A two-dimensional donor in a magnetic field: moment bounds

In effective atomic units H = ½(p + A)² − 1/r in the continuum plane, with A_φ = 0.1r and no spin. Enclose E, the lowest level that goes as e^(imφ) with m = −1.

Bounds are rounded outwards (lower ones down, upper ones up). Gaps and percentages come from the printed numbers.

The radial potential is 0.5/r² − 1/r − 0.1 + 0.005r². Without the charge, the lowest radial function is g = r exp(−0.05r²), at 0.1. Write E = 0.1 − b. Then b > 0, and dropping the r² term gives b ≤ 19/45.

The true radial function ψ is positive, so μⱼ = ∫rʲgψ dr are moments of a positive measure. Testing the equation against rʲg gives (b + 0.1j)μⱼ₊₁ = μⱼ + ½j(j + 2)μⱼ₋₁. From μ₀ = 1,
  μ₁ = 1/b
  μ₂ = (μ₁ + (3/2)μ₀)/(b + 0.1) = (10 + 15b)/[b(1 + 10b)]
  μ₃ = (μ₂ + 4μ₁)/(b + 0.2) = (70 + 275b)/[b(1 + 10b)(1 + 5b)]
  μ₄ = (μ₃ + (15/2)μ₂)/(b + 0.3) = (1450 + 7625b + 5625b²)/[b(1 + 10b)(1 + 5b)(3 + 10b)]
  μ₅ = (μ₄ + 12μ₃)/(b + 0.4) = (19850 + 129625b + 193125b²)/[b(1 + 10b)(1 + 5b)(3 + 10b)(2 + 5b)]
  μ₆ = (μ₅ + (35/2)μ₄)/(b + 0.5) = (141200 + 1046750b + 2114375b² + 984375b³)/[b(1 + 10b)(1 + 5b)(3 + 10b)(2 + 5b)(1 + 2b)]

So every Hankel determinant of the moments is positive. Each is cleared of positive factors here, and solved within the interval left so far.
  μ₀μ₂ − μ₁²: −1 + 15b² > 0, so b ≥ 0.25819.
  μ₁μ₃ − μ₂²: −6 + 35b + 205b² − 225b³ > 0, which gains nothing at this precision.
  3×3, from μ₀ to μ₄: −10 + 89b + 210b² − 6630b³ − 17400b⁴ + 50750b⁵ + 135000b⁶ > 0, so b ≥ 0.34396.
  3×3, from μ₁ to μ₅: 116 − 9480b − 79565b² + 495450b³ + 5457000b⁴ + 8258750b⁵ − 26806250b⁶ − 57375000b⁷ > 0, which gains nothing at this precision.
  4×4, from μ₀ to μ₆: −4316 − 47188b + 60665b² + 6529420b³ + 88154100b⁴ + 480091000b⁵ − 21980000b⁶ − 10926725000b⁷ − 38484000000b⁸ − 6326250000b⁹ + 211898437500b¹⁰ + 421125000000b¹¹ + 253125000000b¹² > 0, so b ≥ 0.37109.

Exact root isolation continues this, with abs(b) taken at the last upper bound:
last moment | degree in b | b ≥ | b ≤ | gap/abs(b) | seconds
μ₂ | 2 | 0.25 | 0.43 | 0.48 | 0.003
μ₃ | 3 | 0.25 | 0.43 | 0.48 | 0.003
μ₄ | 6 | 0.343 | 0.423 | 0.21 | 0.002
μ₅ | 7 | 0.343 | 0.423 | 0.21 | 0.004
μ₆ | 12 | 0.371 | 0.423 | 0.14 | 0.007
μ₇ | 14 | 0.371 | 0.383 | 0.032 | 0.008
μ₈ | 20 | 0.3762 | 0.3823 | 0.016 | 0.02
μ₉ | 22 | 0.3762 | 0.3776 | 0.0037 | 0.02
μ₁₀ | 30 | 0.37698 | 0.37759 | 0.0016 | 0.04
μ₁₁ | 33 | 0.37698 | 0.37713 | 4.0e-4 | 0.05
μ₁₂ | 42 | 0.377069 | 0.377128 | 1.6e-4 | 0.1
μ₁₃ | 45 | 0.377069 | 0.377084 | 4.0e-5 | 0.1
μ₁₄ | 56 | 0.3770779 | 0.3770834 | 1.5e-5 | 0.3
So −0.2770834 ≤ E ≤ −0.2770779. First-order theory gives b ≈ √0.1·Γ(3/2)/Γ(2) ≈ 0.2802, which understates the binding by 26%.